A one-dimensional cluster ABC with contact forces

The real line holds one particle A of mass 2, one particle B of mass 4 and one particle C of mass 1. H = Σpᵢ²/2mᵢ + Σgᵢⱼδ(xᵢ − xⱼ) over three pairs (ħ = 1), where g(AB) = −3, g(AC) = −1 and g(BC) = −1. Is ABC stable, and where is the bottom E of its spectrum?

Decimal bounds, including those on the margin of stability, are rounded outwards (lower ones down, upper ones up). Percentages come from the printed bounds.

A pair of reduced mass μ has the cusp exp(−κ|x|), with κ = −μg: κ(AB) = 3 × 4/3 = 4, κ(AC) = 1 × 2/3 = 2/3 and κ(BC) = 1 × 4/5 = 4/5. So AB is bound at −½ × 4 × 3 = −6, AC is bound at −½ × 2/3 × 1 = −1/3 and BC is bound at −½ × 4/5 × 1 = −2/5.

Hall–Post: the internal kinetic energy is the sum of the pairs' relative ones with weights (mᵢ + mⱼ)/7, and each weight divides that pair's energy. That gives E ≥ −6/(6/7) − (1/3)/(3/7) − (2/5)/(5/7) = −1876/225 ≥ −8.3378.

Barta: E is at least the least Hψ/ψ of any positive ψ. The product ψ of the three cusps cancels every δ, and decays in each gap at the rate a = Σκ of the pairs spanning it. With vᵢ = −∂ᵢ ln ψ/mᵢ, the three orderings up to reflection have
ordering | a | v | Hψ/ψ = −Σ½mv² | probability
ABC | 14/3, 22/15 | −7/3, 4/5, 22/15 | −49/9 − 32/25 − 242/225 = −39/5 | 18/41
ACB | 14/3, 24/5 | −7/3, −2/15, 6/5 | −49/9 − 2/225 − 72/25 = −25/3 | 11/82
BAC | 24/5, 22/15 | −6/5, 5/3, 22/15 | −72/25 − 25/9 − 242/225 = −101/15 | 35/82
The least value, in ACB, proves E ≥ −25/3 ≥ −8.3334. The probabilities go as 1/Πa, and averaging gives E ≤ −4561/615 ≤ −7.4162.

The v need not be a gradient. Squaring ∂ᵢ + mᵢvᵢ proves E ≥ −max Σ½mv² whenever the separation speeds of two neighbours, before and after their exchange, add up to at least −2g: 6 for AB, 2 for AC and 2 for BC. The optimum rounds to this, with v reversed and negated in mirror images.
ordering | v | Σ½mv²
ABC | −2.27, 0.76, 1.51 | 7.44815
ACB | −2.2, −0.12, 1.13 | 7.401
BAC | −1.26, 1.71, 1.63 | 7.42775
In ABC, for instance, AB has 3.03 + 2.97 = 6 with BAC and BC has 0.75 + 1.25 = 2 with ACB. Hence E ≥ −7.44815.

For an upper bound, let the rate in a gap depend freely on the two groups that it separates: a = 4.6 for A–BC, 4.9 for B–AC and 1.5 for C–AB.
ordering | probability, rounded to sum to 1 | v | Σ½mv² | contacts Σga
ABC | 0.4454 | −2.3, 0.775, 1.5 | 7.616 | −13.8 − 1.5 = −15.3
ACB | 0.1364 | −2.3, −0.3, 1.225 | 8.336 | −4.6 − 4.9 = −9.5
BAC | 0.4182 | −1.225, 1.7, 1.5 | 7.016 | −14.7 − 1.5 = −16.2
The unrounded entries give E ≤ −7.4219, and sums of 3, 8 and 24 such functions give −7.4249, −7.4264 and −7.4268 (0.46 s).

Against E ≤ −7.4268, relative gaps are 12% for Hall–Post, 12% for Barta and 0.082% for the unrounded v, whose bound is −7.4329 (7 ms). Uncertified, the optimum's multipliers (and the trial state) give probability 0.448 (0.446) to ABC, 0.403 (0.411) to BAC and 0.149 (0.143) to ACB, while ⟨δ⟩ is 4.07 (4.07) for AB, 1.31 (1.30) for AC and 1.35 (1.36) for BC.

Thresholds are −6 for C + AB, −2/5 for A + BC and −1/3 for B + AC. So ABC is stable, by at least 1.4268 and at most 1.4329, against C + AB.